Quantum bond vibrations in a C₁₃H₁₁ skeleton with two six-membered rings

In a Su–Schrieffer–Heeger model without Coulomb terms, 13 π electrons in all, each of spin ½, move on 13 carbon atoms, bonded along 1–2–3–4–5–6–7–2, 4–8–9–10–11–12–13–8. The one-electron matrix h has −t on each of the 14 bonds, and each t is the coordinate of its own untruncated oscillator, with the potential (t − 1)²/κ and the quantum ω. In units of an unstrained bond's hopping, κ = 0.5 and ω = 0.1. Enclose the ground energy E, counted from the free oscillators' zero-point energy.

Bounds are rounded outwards (lower ones down, upper ones up), and both terms of a bond's energy are rounded so as to lower it. The tables' gaps come from the printed numbers.

At t = 1, det(x + h) = x(x − 1)(x + 1)(x² − 2)(x⁸ − 11x⁶ + 38x⁴ − 44x² + 14). The occupied Hückel levels are −2.305, −1.959, −1.414, −1.156, −1.000, −0.717, 0, the last singly, which give −17.102. A Lewis structure that doubles 2–7, 3–4, 5–6, 8–13, 9–10, 11–12, at t = 1.5, gives E ≤ −6·2.5 = −15.

At any geometry the electrons' energy is at least −tr|X|, with X = h − μ, and tr|X| ≤ tr(A + XA⁻¹X)/2 for every matrix A > 0. That is quadratic in the t's, so H lies above a set of softened harmonic oscillators. For μ = 0 and a diagonal A, each atom adds −A/2. A bond gains −ct², with c the mean of 1/A on its two atoms, and its ground energy is −c/(1 − κc) + (ω/2)(√(1 − κc) − 1).
A = 2, as in McClelland's bound, gives E ≥ −13·1 − 14(0.6667 + 0.0067) = −22.4276. Better, take A = 1.4 on the one atom with one bond, 1.9 on the nine atoms with two bonds and 2.3 on the three atoms with three bonds:
one bond of type 1–3: c = 185/322, 1 − κc = 459/644, energy −0.8062 − 0.0078
six bonds of type 2–2: c = 10/19, 1 − κc = 14/19, energy −0.7143 − 0.0071
six bonds of type 2–3: c = 210/437, 1 − κc = 332/437, energy −0.6326 − 0.0065
one bond of type 3–3: c = 10/23, 1 − κc = 18/23, energy −0.5556 − 0.0058
So E ≥ −(1·1.4 + 9·1.9 + 3·2.3)/2 − 1·0.814 − 6·0.7214 − 6·0.6391 − 1·0.5614 = −22.2384.

From above, relaxing the bonds to t = 1 + κp, with p the bond order, moves the levels to −2.97, −2.58, −1.81, −1.53, −1.34, −0.99, 0, at an elastic cost of 2.675. From the unrounded levels, that determinant gives E ≤ −19.769, and mixing in states with one phonon and one electron–hole pair gives E ≤ −19.805 (30 ms). The tables give upper minus lower bound relative to the upper bound's gain over Hückel, here 2.703. The choice A = |X|, with μ at the Fermi level, makes the inequality exact at one geometry, but here μ lies on the half-filled level, so |X| is singular. The first two rows are worked above, and the last bound is a separate certificate with a full matrix A.
A | E ≥ | gap
a number | −22.4276 | 97%
by number of bonds | −22.2384 | 90%
optimized (20 ms) | −20.065 | 9.6%

The optimized A leaves frequencies of 0.19, 0.64, 0.67, 0.78, 0.79, 0.81, 0.81, 0.82, 0.84, 0.85, 0.85, 0.86, 0.88, 0.88 times ω. Against the determinant it loses 0.296, 44% of that in the potential's minimum and 56% in zero-point energy, while the phonon admixture gains 0.036. Uncertified:
bonds | relaxed t | mean t in the lower bound
1–2, 10–11, 11–12 | 1.33 | 1.33
2–3 | 1.26 | 1.26
2–7 | 1.25 | 1.25
3–4 | 1.34 | 1.33
4–5 | 1.30 | 1.29
4–8 | 1.17 | 1.17
5–6 | 1.32 | 1.32
6–7 | 1.35 | 1.35
8–9, 8–13 | 1.31 | 1.31
9–10, 12–13 | 1.34 | 1.34

one change | range of relaxed t | E ≥, optimized A | E ≤ | gap
ω = 0.03 | as above | −19.946 | −19.780 | 6.2%
ω = 0.3 | as above | −20.376 | −19.867 | 18%
ω = 0.5 | as above | −20.658 | −19.919 | 26%
ω = 1 | as above | −21.307 | −20.023 | 44%
κ = 0.1 | 1.04 to 1.07 | −17.726 | −17.642 | 16%
κ = 0.2 | 1.07 to 1.14 | −18.316 | −18.183 | 12%
κ = 0.3 | 1.10 to 1.21 | −18.901 | −18.724 | 11%
κ = 1.2 | 1.34 to 1.87 | −24.141 | −23.590 | 8.5%
κ = 1.5 | 1.41 to 2.10 | −25.892 | −25.216 | 8.3%